TM gap above band 4 of a rectangular photonic crystal of round rods, with plane group p2gg

Light in the plane of an infinite crystal obeys −∇²E = (2πν)² εE, for the field perpendicular to the plane, where ν is 1 over the vacuum wavelength. The cell is spanned by perpendicular vectors of lengths 1 and 1.25. With centres in fractional coordinates, ε = 16 in discs of radius 0.08 centred at (0.2, 0.6), (0.3, 0.1), (0.7, 0.9) and (0.8, 0.4); and ε = 1 elsewhere. Bound max ν₄(k) and min ν₅(k) over the Brillouin zone.

Bounds, including that on |k|, are rounded outwards (lower ones down, upper ones up). So are the percentages that bound gap/midgap, which come from the printed bounds on ν.

Wave vectors are listed in the reciprocal basis, so exp(2πi G·r) is periodic for integers G = (h, j), and |G|² = h² + 0.64j². The discs fill f = 4×π×0.08²/1.25 ≈ 0.06434 of the cell. So ε has mean 1.965 and Fourier coefficients 15 × f F S, where F = 2J₁(x)/x at x = 2π|G| × radius, and S is the mean of exp(−2πi G·r) over the centres. These are the first few, with each entry calculated from unrounded values:

G | G² | x | F | S | coefficient
(0, 1) | 0.64 | 0.40 | 0.980 | 0 | 0
(1, 0) | 1 | 0.50 | 0.969 | 0 | 0
(1, 1) | 1.64 | 0.64 | 0.949 | −0.25 | −0.229
(0, 2) | 2.56 | 0.80 | 0.921 | 0.309 | 0.275
(1, 2) | 3.56 | 0.95 | 0.892 | −0.905 | −0.778
(2, 0) | 4 | 1.01 | 0.879 | −0.809 | −0.686
(2, 1) | 4.64 | 1.08 | 0.860 | 0.345 | 0.287

Write [g] for a function's matrix in the kept plane waves. Ritz's method, with [ε], gives upper bounds. By Cauchy–Schwarz, multiplication by a positive g is at least the operator that is [1/g]⁻¹ on those waves and 0 on the rest. Apply that to g = c − ε, with a constant c > 16. The omitted waves then decouple and see ε = c. So replacing [ε] by c − [1/g]⁻¹ gives lower bounds, so long as each omitted wave has |k + G|² ≥ cν².

Symmetry and time reversal leave 1/4 of the zone, a quadrilateral with corners Γ = (0, 0), Y = (0, 1/2), X = (1/2, 0) and S = (1/2, 1/2). There |k| ≤ 0.641, so c = (least omitted |G| − 0.641)²/0.94², rounded down, serves up to ν = 0.94. Where a coarse search puts the edges:

waves | next G² | c | ν₄ at Y | ν₅ at (3/8, 0) | time
15 | 4 | 2.09 | ≤ 0.586, no lower bound | ≤ 0.883, no lower bound | 4 ms
47 | 11.56 | 8.61 | ≤ 0.532, no lower bound | ≤ 0.865, no lower bound | 6 ms
133 | 35.24 | 31.7 | [0.495, 0.516] | [0.822, 0.850] | 44 ms
353 | 89.96 | 88.5 | [0.5098, 0.5143] | [0.8403, 0.8435] | 0.4 s

With 353 waves, the symmetry points and corners have:

k | vacuum ν² | ν₄ | ν₅
Γ | 0, 16/25 (×2), 1 (×2) | [0.501, 0.506] | [0.869, 0.873]
Y | 4/25 (×2), 29/25 (×4) | [0.509, 0.515] | [0.870, 0.874]
X | 1/4 (×2), 0.89 (×4) | [0.483, 0.488] | [0.844, 0.848]
S | 0.41 (×4), 1.69 (×4) | [0.424, 0.428] | [0.847, 0.851]

The quadratic form is convex in k. So on a triangle, the top Ritz value in the centre's four lowest states is greatest at a corner, and bounds ν₄ from above. Five triangles give ν₄ ≤ 0.5423, as the worst cell keeps the better bound that the same test gave on a larger cell, from which it was cut:

corners | its ν there | bound kept from a larger cell
Γ, Y, (1/4, 1/4) | 0.5153, 0.5332, 0.5112 | –
Γ, (1/4, 0), (1/4, 1/4) | 0.5289, 0.4950, 0.5193 | –
(1/4, 0), X, (1/4, 1/4) | 0.4968, 0.5071, 0.5073 | –
(1/4, 1/4), Y, S | 0.5082, 0.5594, 0.4616 | 0.5423 on Γ, Y, S
(1/4, 1/4), X, S | 0.5118, 0.5278, 0.4544 | –

For ν₅, take the lower-bound form, replace it by its tangent in k at the centre, and add a large penalty, of rank four, on its own four lowest states there. The least eigenvalue is then at most ν₅², and concave in k, so it's least at a corner. Five triangles give ν₅ ≥ 0.8021:

corners | its ν there
Γ, Y, (1/4, 1/4) | 0.8355, 0.8426, 0.8318
Γ, (1/4, 0), (1/4, 1/4) | 0.8536, 0.8404, 0.8313
(1/4, 0), X, (1/4, 1/4) | 0.8395, 0.8202, 0.8286
(1/4, 1/4), Y, S | 0.8371, 0.8336, 0.8021
(1/4, 1/4), X, S | 0.8314, 0.8053, 0.8154

Now bisect the worst cell repeatedly, each half keeping its parent's bound if that is better.

triangles | max ν₄ ≤ | min ν₅ ≥ | gap/midgap ≥ | time
2 + 2 | 0.5796 | 0.7519 | 25.8% | 0.2 s
5 + 5 | 0.5423 | 0.8021 | 38.6% | 0.5 s
20 + 20 | 0.5166 | 0.8356 | 47.1% | 2.3 s
80 + 80 | 0.5146 | 0.8400 | 48.0% | 10 s
80 + 240 | 0.5146 | 0.8402 | 48.0% | 22 s

So 0.5146 < ν < 0.8402 has no TM mode. Conversely ν₄ ≥ 0.5098 at Y and ν₅ ≤ 0.8435 at (3/8, 0), which encloses both edges and limits the ratio to 49.4%. Before rounding, the cutoff's uncertainty in those two levels makes up 94% of the enclosures' combined width. Those two Ritz states hold 89% and 28% of their electric energy where ε = 16.

TE modes fill this gap: band 2 runs from below 0.378 at Y to above 0.718 at Γ and band 3 runs from below 0.611 at S to above 0.939 at Y.

With 147 waves and other sizes:

radius | max ν₄ | min ν₅
0.065 | [0.541, 0.588] | [0.852, 0.891]
0.075 | [0.500, 0.537] | [0.822, 0.867]
0.085 | [0.465, 0.497] | [0.783, 0.836]
0.095 | [0.435, 0.465] | [0.741, 0.794]

Raising ε anywhere lowers every frequency, so 0.588 < ν < 0.741 stays free of TM modes even if each radius errs independently by up to 0.015.